Foreseeing from small pieces where a 2-RDM bound needs help: 10 electrons in 8 orbitals of the molecule NNCN=O with its C–N4 bond stretched to 1.65 Å

The molecule CH₅N₃O (SMILES NNCN=O, with its heavy atoms numbered from the left), with its C–N4 bond stretched from 1.45 to 1.65 Å. Bond lengths in Å: N4–O 1.21; C–H9 1.10. We keep 10 electrons in 8 localized RHF/6-31G orbitals, and freeze the other 30. Filled in the mean field: 1 = sp(O), 2 = sp(N4), 3 = σ(C–H9), 4 = π(N4–O), 5 = σ(C–N4). Empty: 6 = σ*(C–N4), 7 = π*(N4–O), 8 = σ*(C–H9).

H = Σ h_pq E_pq + ½ Σ (pq|rs)(E_pq E_rs − δ_qr E_ps), where E_pq = a_p†a_q + b_p†b_q, and a and b annihilate up and down electrons. Our bounds are for this finite model, defined by these rounded integrals, with h_pq = h_qp, (pq|rs) = (qp|rs) = (rs|pq) and all others zero. Repulsion integrals under 15 were replaced by their mean field. All energies are in millihartree.
h11 = −4428, h22 = −4411, h33 = −3436, h44 = −4285, h55 = −4531, h66 = −3642, h77 = −4208, h88 = −2514, h12 = 16, h15 = 2, h16 = 23, h23 = −9, h24 = −2, h25 = −229, h26 = 99, h34 = 60, h35 = −110, h36 = −136, h37 = 88, h38 = −289, h45 = −3, h47 = −147, h48 = −37, h56 = 478, h58 = −50, h68 = −38, h78 = 53
(11|11) = 874, (11|22) = 295, (11|33) = 179, (11|44) = 568, (11|55) = 283, (11|66) = 271, (11|77) = 517, (11|88) = 175, (22|22) = 805, (22|33) = 245, (22|44) = 444, (22|55) = 507, (22|66) = 457, (22|77) = 551, (22|88) = 238, (33|33) = 691, (33|44) = 218, (33|55) = 378, (33|66) = 425, (33|77) = 238, (33|88) = 635, (44|44) = 565, (44|55) = 400, (44|66) = 360, (44|77) = 560, (44|88) = 212, (55|55) = 685, (55|66) = 599, (55|77) = 476, (55|88) = 369, (66|66) = 590, (66|77) = 424, (66|88) = 416, (77|77) = 611, (77|88) = 232, (88|88) = 635
(14|14) = 71, (17|17) = 61, (24|24) = 32, (25|25) = 30, (26|26) = 31, (27|27) = 64, (35|35) = 15, (36|36) = 25, (38|38) = 158, (45|45) = 16, (47|47) = 190, (56|56) = 167, (57|57) = 28, (67|67) = 17, (68|68) = 22
(11|16) = −23, (11|37) = −17, (11|38) = 15, (11|47) = −212, (11|48) = 18, (11|56) = −52, (22|26) = 21, (22|34) = −16, (22|36) = 21, (22|37) = −23, (22|38) = 29, (22|47) = 160, (22|56) = −154, (33|26) = −28, (33|37) = 34, (33|47) = 36, (33|56) = 95, (33|58) = 25, (44|36) = 15, (44|37) = −21, (44|38) = 22, (44|47) = −60, (44|56) = −97, (55|25) = 39, (55|26) = −40, (55|35) = 22, (55|36) = 32, (55|38) = 78, (55|47) = 119, (55|56) = −72, (55|68) = 16, (66|25) = 21, (66|26) = −32, (66|35) = 16, (66|36) = 21, (66|38) = 100, (66|47) = 94, (77|36) = 18, (77|37) = −24, (77|38) = 28, (77|47) = 22, (77|56) = −133, (88|26) = −27, (88|37) = 30, (88|38) = −20, (88|47) = 33, (88|56) = 96, (88|58) = 20
(14|17) = −65, (24|27) = 45, (24|57) = 16, (25|26) = −27, (25|47) = 16, (25|56) = −15, (27|45) = 17, (27|57) = 23, (35|36) = 17, (36|68) = 20, (37|56) = 18, (38|56) = 39, (45|57) = 21, (45|67) = −15, (47|56) = −51, (57|67) = −20, (58|68) = 15

We want to raise a lower bound on the energy E of the lowest singlet. In a large molecule, trying every condition would be too slow. Can small pieces of it, as in the method of increments, tell us which to add? The variational 2-RDM (two-electron reduced density matrix) lower bound, or bootstrap, is a semidefinite program. Its unknowns are the one- and two-body moments (expectation values), and it minimizes ⟨H⟩ under conditions that the true state meets. The moments that it finds, the minimizer, need not be those of any state. They can be taken real, and averaged over spin rotations. We start with the sum rules ⟨N⟩ = 10, ⟨E_pq N⟩ = 10⟨E_pq⟩ and ⟨S²⟩ = 0, and with ⟨O†O⟩ ≥ 0 for every O that removes two electrons (the P condition), adds two (Q) or moves one (G). At each step we try several further conditions, and keep the cheapest that gains at least two thirds as much as the best.

For orbital 1, say, n1 = E11, m1 = 2 − n1, q1 = n1 − 1, S1 is its spin, and z1, s1 and d1 project on zero, single and double occupation. A configuration lists the number of electrons in each orbital. The upper bound comes from a truncated configuration-interaction (CI) trial state, here multireference CISD (up to two electrons moved from 22222000, 22202020 or 22220200), at −24915.989. Its main configurations, with their weights rounded down, are 22222000 91.4%, 22202020 5.2%, 22220200 1.1%, 22022002 0.73%, 22211110 0.29%, 22212010 0.25%. We build several such states with the help of full CI, which is affordable here, and pick one with a small error. Full CI also guides the search, by showing how much is left to gain. Numbers are computed in floating point unless they are called proved. Proved bounds are rounded outwards. Unproved energies and gains can be off by 1 in their last digit, as we round them so that they add up. Working uses the printed numbers, an expectation value given without working uses the unrounded moments, and a 0 may be a small number rounded.

We group each empty orbital with the filled one with which it has the largest exchange integral (pq|pq), which gives {1}, {2}, {3,8}, {4,7} and {5,6}. A piece is a few of these groups, with the other orbitals frozen at their mean-field occupations. P, Q and G are exact for two electrons or two holes, so the error starts with pairs of groups. We compare them with the lowest singlet of each such piece that has two to four empty orbitals.
piece | filled orbitals | largest integral that excites both | gap
{3,4,7,8} | σ(C–H9) and π(N4–O) | none | 0.028
{3,5,6,8} | σ(C–H9) and σ(C–N4) | (38|56) = 39 | 0.575
{4,5,6,7} | π(N4–O) and σ(C–N4) | (47|56) = −51 | 2.261
If these errors simply added, the whole bound's would be 2.864.

Step 1. P, Q and G give −24922.377, which leaves a gap of 6.388. We show a few of the moments, rounded, in units of 10⁻⁴. We mostly pick ones that differ a lot from the trial state's, or that a test below depends on.
moment | meaning | trial state | minimizer
m3n8 | holes in σ(C–H9) times electrons in σ*(C–H9) | 329 | 382
m4m5 | holes in π(N4–O) times holes in σ(C–N4) | 73 | 313
m5n7 | holes in σ(C–N4) times electrons in π*(N4–O) | 88 | 423
n6n7 | electrons in σ*(C–N4) times electrons in π*(N4–O) | 83 | 417
n7n8 | electrons in π*(N4–O) times electrons in σ*(C–H9) | 21 | 242
E65² | a pair from σ(C–N4) to σ*(C–N4) | −2231 | −2359
E64E75 | electrons from π(N4–O) to σ*(C–N4) and from σ(C–N4) to π*(N4–O) | −273 | 61
Against the trial state, the minimizer changes the terms of H that move no electrons by +11.09. Among the others, it saves most on moving two electrons from π(N4–O) and σ(C–N4) to σ*(C–N4) and π*(N4–O) (−2.26), then a pair from σ(C–N4) to σ*(C–N4) (−2.14), then an electron from sp(N4) to σ(C–N4) (−1.79).
With K = n6 + n7 + n8 electrons excited, ⟨K(K − 1)⟩/⟨K⟩ would be 1 for double excitations alone. It is 1.06 in the trial state and 1.78 in the minimizer, whose excitations come in larger bunches.

To find the numbered tests, we scan thousands of simple inequalities at the minimizer, and pick a few that it breaks, favouring short ones with a large estimated gain.

(1) An odd number of electrons in σ(C–H9), π*(N4–O) and σ*(C–H9) leaves a net spin. With Y = m3 + n7 − n8 − 1 and T = S3 + S7 + S8, Y + 2Tz is odd, so its square is at least 1, and averaging over rotations gives 3Y² + 4T² ≥ 3.
⟨Y²⟩ = ⟨1 − m3 − n7 + 3 n8 + 2 z3 + 2 d7 + 2 d8 + 2 m3n7 − 2 m3n8 − 2 n7n8⟩ = 10000 − 210 − 1315 + 3(200) + 2(97) + 2(604) + 2(90) + 2(196) − 2(382) − 2(242) = 9801
⟨T²⟩ = ⟨¾ s3 + ¾ s7 + ¾ s8 + 2 S3·S7 + 2 S3·S8 + 2 S7·S8⟩ = ¾(16) + ¾(106) + ¾(21) + 2(−1) + 2(−6) + 2(−15) ≈ 63
⟨3Y² + 4T² − 3⟩ = 3(9801) + 4(63) − 30000 = −345, which is impossible. The trial state gives 31.

Erdahl's T2 condition is ⟨O†O + OO†⟩ ≥ 0 for any sum O of products of a creator followed by two annihilators. The three-body terms cancel.
(2) This tests the amplitude for moving two electrons from π(N4–O) and σ*(C–N4) to σ(C–N4) and π*(N4–O) with the T2 operators u = E45a6, v = E75a6 and w = E76a6, writing (u,v) for ⟨u†v + vu†⟩.
(u,u) = ⟨m5 − ½ m4m5 + ½ m4n6 − ½ m5n6 − 2 S4·S5⟩ = 389 − ½(313) + ½(295) − ½(704) − 2(−15) = 58
(v,v) = ⟨n6 − ½ m5n6 + ½ m5n7 − ½ n6n7 − 2 S5·S7⟩ = 410 − ½(704) + ½(423) − ½(417) − 2(7) = 47
(w,w) = ⟨½ n7 + d6 − ½ n6n7⟩ = ½(1315) + 173 − ½(417) = 622
(u,v) = ⟨−½ E74n6 + E75E54⟩ = −½(46) + (−37) = −60
(u,w) = ⟨½ E54E76⟩ = ½(448) = 224
(v,w) = ⟨½ E65n6 + ½ E75E67⟩ = ½(−60) + ½(12) = −24
For O = 3u + 2v − w, (O,O) = 9(58) + 4(47) + 622 + 12(−60) − 6(224) − 4(−24) = −636, which is impossible. The trial state gives 657.

T1 is like T2, but for products of three annihilators. Braces limit O to some orbitals. Doublet or quartet limits O to that spin. We can ask that a few orbitals have a positive reduced density matrix, with only the electron numbers and spins that the other orbitals can complete. Its higher moments are new unknowns, shared with any other condition on those orbitals.
A condition's cost is its number of Lagrange multipliers: one for an equation or inequality, and r(r + 1)/2 for each spin block with r rows, which makes 6304 for P, Q and G. Its gain is the rise in the bound when we add it and solve again. Its gain in its piece is defined in the same way, for the piece made of its own orbitals, with the conditions kept so far that lie there.
condition | cost | gain in its piece | gain
T1 on {3,4,7,8} | 220 | 0.019 | 0.263
T1 on {4,5,6,7} | 220 | 2.127 | 0.464
quartet T2 on {3,5,6,8} | 300 | 0.550 | 0.470
density matrix of {3,4,7,8} | 902 | 0.028 | 0.968
density matrix of {3,5,6,8} | 902 | 0.575 | 0.863
density matrix of {4,5,6,7} | 902 | 2.261 | 1.770
We keep the density matrix of {4,5,6,7}, and the gap falls to 4.618.

Step 2.
moment | meaning | trial state | minimizer
m3n6 | holes in σ(C–H9) times electrons in σ*(C–N4) | 28 | 232
m3n8 | holes in σ(C–H9) times electrons in σ*(C–H9) | 329 | 379
n7n8 | electrons in π*(N4–O) times electrons in σ*(C–H9) | 21 | 236
E52 | an electron from sp(N4) to σ(C–N4) | 44 | 85
E73E65 | electrons from σ(C–H9) to π*(N4–O) and from σ(C–N4) to σ*(C–N4) | −425 | −919
⟨K(K − 1)⟩/⟨K⟩ is 1.56, against 1.06 in the trial state.

The negative eigenvalues of the whole T1 matrix, over spin orbitals, add up to −1291 in those units, with most weight on products of the orbitals 368 (12%), 348 (9%), 567 (6%) and 367 (5%). Those of T2 add up to −7413, led by 7†38 (3%), 5†38 (3%), 3†36 (2%) and 5†36 (2%).

(3) An odd number of electrons in σ(C–H9), σ*(C–N4) and σ*(C–H9) leaves a net spin. With Y = m3 − n6 − n8 + 1 and T = S3 − S6 + S8, Y + 2Tz is odd, so 3Y² + 4T² ≥ 3.
⟨Y²⟩ = ⟨1 + 3 m3 − n6 − n8 + 2 z3 + 2 d6 + 2 d8 − 2 m3n6 − 2 m3n8 + 2 n6n8⟩ = 10000 + 3(208) − 390 − 202 + 2(96) + 2(158) + 2(89) − 2(232) − 2(379) + 2(179) = 9854
⟨T²⟩ = ⟨¾ s3 + ¾ s6 + ¾ s8 − 2 S3·S6 + 2 S3·S8 − 2 S6·S8⟩ = ¾(17) + ¾(75) + ¾(23) − 2(−4) + 2(−6) − 2(7) ≈ 68
⟨3Y² + 4T² − 3⟩ = 3(9854) + 4(68) − 30000 = −166, which is impossible. The trial state gives 67.

T2′ extends T2 by letting each of its two squares add its own single annihilators, on any of the same orbitals, to O.
(4) This tests the amplitude for moving two electrons from σ(C–H9) and σ(C–N4) to σ*(C–N4) and π*(N4–O) with the T2′ operators u = E73a8, v = E56a8 and w = q5a8.
(u,u) = ⟨n8 + ½ m3n7 − ½ m3n8 − ½ n7n8 − 2 S3·S7⟩ = 10
(v,v) = ⟨2 − m5 − n6 − n8 + ½ m5n6 + ½ m5n8 + ½ n6n8 − 2 S5·S6⟩ = 19642
(w,w) = ⟨1 − m5 + 2 z5⟩ = 9909
(u,v) = ⟨E73E65⟩ = −919
(u,w) = ⟨E73 − E73m5⟩ = −350
(v,w) = ⟨−E65m5 + ½ E65n8⟩ = 54
For O = 20u + v + w, (O,O) = 400(10) + 19642 + 9909 + 40(−919) + 40(−350) + 2(54) = −17101, which is impossible. The trial state gives 15670.

condition | cost | gain in its piece | gain
T1 on {3,4,7,8} | 220 | 0.019 | 0.276
quartet T2 on {3,5,6,8} | 300 | 0.550 | 0.405
T1 on {2,3,4,7,8} | 875 | 0.028 | 0.322
density matrix of {3,4,7,8} | 902 | 0.028 | 0.945
density matrix of {3,5,6,8} | 902 | 0.575 | 0.912
quartet T2 on {2,3,4,7,8} | 1275 | 0.028 | 0.449
T2′ on {4,5,6,7} | 2928 | 0.000 | 0.000
We keep the density matrix of {3,4,7,8}, and the gap falls to 3.673.

Step 3.
moment | meaning | trial state | minimizer
m3m5 | holes in σ(C–H9) times holes in σ(C–N4) | 22 | 176
m3n6 | holes in σ(C–H9) times electrons in σ*(C–N4) | 28 | 206
m3n8 | holes in σ(C–H9) times electrons in σ*(C–H9) | 329 | 372
E52 | an electron from sp(N4) to σ(C–N4) | 44 | 77
E74E65 | electrons from π(N4–O) to π*(N4–O) and from σ(C–N4) to σ*(C–N4) | 1012 | 1131
⟨K(K − 1)⟩/⟨K⟩ is 1.35, against 1.06 in the trial state.

(5) An odd number of electrons in σ(C–H9), σ*(C–N4) and σ*(C–H9) leaves a net spin. With Y = m3 − n6 − n8 + 1 and T = S3 + S6 + S8, Y + 2Tz is odd, so 3Y² + 4T² ≥ 3.
⟨Y²⟩ = ⟨1 + 3 m3 − n6 − n8 + 2 z3 + 2 d6 + 2 d8 − 2 m3n6 − 2 m3n8 + 2 n6n8⟩ = 10000 + 3(208) − 379 − 197 + 2(92) + 2(157) + 2(89) − 2(206) − 2(372) + 2(156) = 9880
⟨T²⟩ = ⟨¾ s3 + ¾ s6 + ¾ s8 + 2 S3·S6 + 2 S3·S8 + 2 S6·S8⟩ = ¾(25) + ¾(66) + ¾(19) + 2(−4) + 2(−8) + 2(5) = 68.5
⟨3Y² + 4T² − 3⟩ = 3(9880) + 4(68.5) − 30000 = −86, which is impossible. The trial state gives 64.

From here on, if no candidate gains much, we also try T2′ on one or two pieces of three groups, which we pick by an estimate on the whole molecule.
condition | cost | gain in its piece | gain
T1 on {3,4,7,8} | 220 | 0.000 | 0.000
T1 on {2,3,4,7,8} | 875 | 0.000 | 0.006
T1 on {2,4,5,6,7} | 875 | 0.374 | 0.163
density matrix of {3,5,6,8} | 902 | 0.575 | 0.959
The last addition has cut the gain of T1 on {3,4,7,8} from 0.276 to 0.000. We keep the density matrix of {3,5,6,8}, and the gap falls to 2.714.

At two of the three steps, a condition with the largest gain in its piece also gained most in the whole. These three additions cost 2706. Leaving out each addition in turn would lose 1.920, 0.992 and 0.959. For comparison, P, Q and G would leave 2.906 with all of T1 at a cost of 15792, or 0.563 with all of T2′ at a cost of 164856.

For the conditions that we kept, the Lagrange multipliers write H as a constant plus terms with nonnegative expectation values (a sum-of-squares certificate, too long to print). Rounding them and the trial state, checking in exact arithmetic and rounding the result outwards proves −24918.705 ≤ E ≤ −24915.989.
Evaluating the certificate in the trial state shows where the remaining gap is, rounded so as to add up: 0.085 in P, 0.532 in Q, 1.335 in G, 0.315 in the density matrix of {4,5,6,7}, 0.226 in the density matrix of {3,4,7,8} and 0.221 in the density matrix of {3,5,6,8}. Full CI gives −24916.397, so 0.408 of the gap is the trial state's own error.